13 repelling beads joined by 24 springs

Classical beads a to m move in three dimensions. Each of the springs ab, ac, al, am, bc, bf, bj, cd, de, dl, dm, ef, ej, em, fg, fk, gh, gk, gl, hi, hj, ij, ik, il has the energy r²/2, and each of the 78 pairs of beads adds 1/r, r being their distance. Springs can cross. Enclose the lowest energy E₀.

Bounds are rounded outwards (lower ones down, upper ones up), the best c down, and energies in other dimensions up. Unless stated otherwise, gaps come from the printed bounds.

For any w > 0, 1/r ≥ m(w) − wr²/2 with m = (3/2)w^(1/3), and equality at w = 1/r³. Giving each pair a weight w leaves Σ m(w) plus a quadratic form in the positions, with the matrix Ω = L − L(w), where L is the springs' graph Laplacian and L(w) that of the weights. So Ω ⪰ 0 proves E₀ ≥ Σ m(w).

Equal weights. The degrees are 4, 4, 3, 4, 4, 4, 4, 3, 4, 4, 3, 4, 3, and det(λ − L) = λ(λ³ − 13λ² + 48λ − 37)(λ³ − 11λ² + 38λ − 41)²(λ³ − 13λ² + 52λ − 65). Its lowest nonzero root, 1.0407, must cover the eigenvalue 13w of L(w), so w = 0.08005 (rounded down) and E₀ ≥ 50.42.

Paths. There are 24, 42, 12 pairs at graph distances D = 1, 2, 3. Try w = c/D³. By Cauchy–Schwarz a pair's r² is at most D times the sum of r² along a shortest path, so it loads each spring there by c/D², shared equally among such paths. The loads, divided by c, are
bf bj ef ej: 1 + 5/4 + (5/3)/9 = 2.4352
al dl gl il: 1 + (13/3)/4 + (8/3)/9 = 2.3796
ab de fg ij: 1 + 4/4 + (2/3)/9 = 2.0741
bc em fk hj: 1 + 3/4 + (8/3)/9 = 2.0463
am cd gh ik: 1 + (10/3)/4 + (2/3)/9 = 1.9074
ac dm gk hi: 1 + (4/3)/4 + (2/3)/9 = 1.4074
Loads up to 1 keep Ω ⪰ 0, so c ≈ 0.4106. The unrounded c gives m ≈ 1.1149, 0.5575, 0.3716 and E₀ ≥ 54.63. Testing Ω directly allows c = 0.5144, for 58.89.

Free weights. E is convex in the Gram matrix of the beads, so its minimum in 12 dimensions is easy to find, and its unrounded distances give the best w, here rounded down.
pairs | D | r | w | m | r in 3D
ab de fg ij | 1 | 1.267 | 0.491 | 1.1834 | 1.25
ac dm gk hi | 1 | 1.057 | 0.846 | 1.4187 | 0.91
al dl gl il | 1 | 1.496 | 0.298 | 1.0019 | 1.44
am cd gh ik | 1 | 1.345 | 0.41 | 1.1143 | 1.54
bc em fk hj | 1 | 1.318 | 0.436 | 1.1374 | 1.30
bf bj ef ej | 1 | 1.492 | 0.301 | 1.0053 | 1.16–1.81
ad gi | 2 | 1.276 | 0.481 | 1.1753 | 1.07
ae bd fi gj | 2 | 1.752 | 0.185 | 0.8547 | 1.75
af aj bg bi df dj eg ei | 2 | 2.206 | 0.0931 | 0.6798 | 2.11–2.43
ag ai dg di | 2 | 2.628 | 0.055 | 0.5704 | 2.46–2.68
be fj | 2 | 1.534 | 0.276 | 0.9766 | 1.39
bh bk cf cj eh ek fm jm | 2 | 2.500 | 0.064 | 0.6000 | 2.44–2.82
bl el fl jl | 2 | 1.727 | 0.194 | 0.8683 | 1.84
bm ce fh jk | 2 | 2.003 | 0.124 | 0.7480 | 1.93
cl hl kl lm | 2 | 2.083 | 0.11 | 0.7187 | 2.30
cm hk | 2 | 1.712 | 0.199 | 0.8757 | 1.45
ah ak cg ci dh dk gm im | 3 | 3.098 | 0.0336 | 0.4840 | 3.13–3.37
ch ck hm km | 3 | 3.510 | 0.0231 | 0.4272 | 3.65–3.92
Ω has the diagonal 0.926, 1.378, 0.634, 0.926, 1.378, 1.378, 0.926, 0.634, 0.926, 1.378, 0.634, 1.592, 0.634, and exact elimination finds only the positive pivots 0.926, 1.10, 0.225, 0.226, 0.04, 0.569, 0.669, 0.01, 0.02, 0.006, 0.003, 0.003. So E₀ ≥ 64.35. Weights of 14 digits (0.01 s) give 64.39, and with the best of 150 descents in 3D,
64.39 ≤ E₀ ≤ 65.27.

Relative to the upper bound, the gap is 23% with equal weights, 16% with paths, 9.8% with the best c and 1.3% with free weights. The relaxed optimum spans 6 dimensions (numerically), with Σx² = 18.0, 2.76, 2.76, 2.55, 0.698, 0.698 along its principal axes. The trial has Σx² = 20.7, 5.17, 3.44. Of the gap, from unrounded values, 19.2% is the quadratic form Ω, and the tangents lose 80.8%, led by the rows of bf (22.9%), ac (14.6%) and am (9.8%). The best energies found in 1D (83.54) and in 2D (67.28) obey the same bound.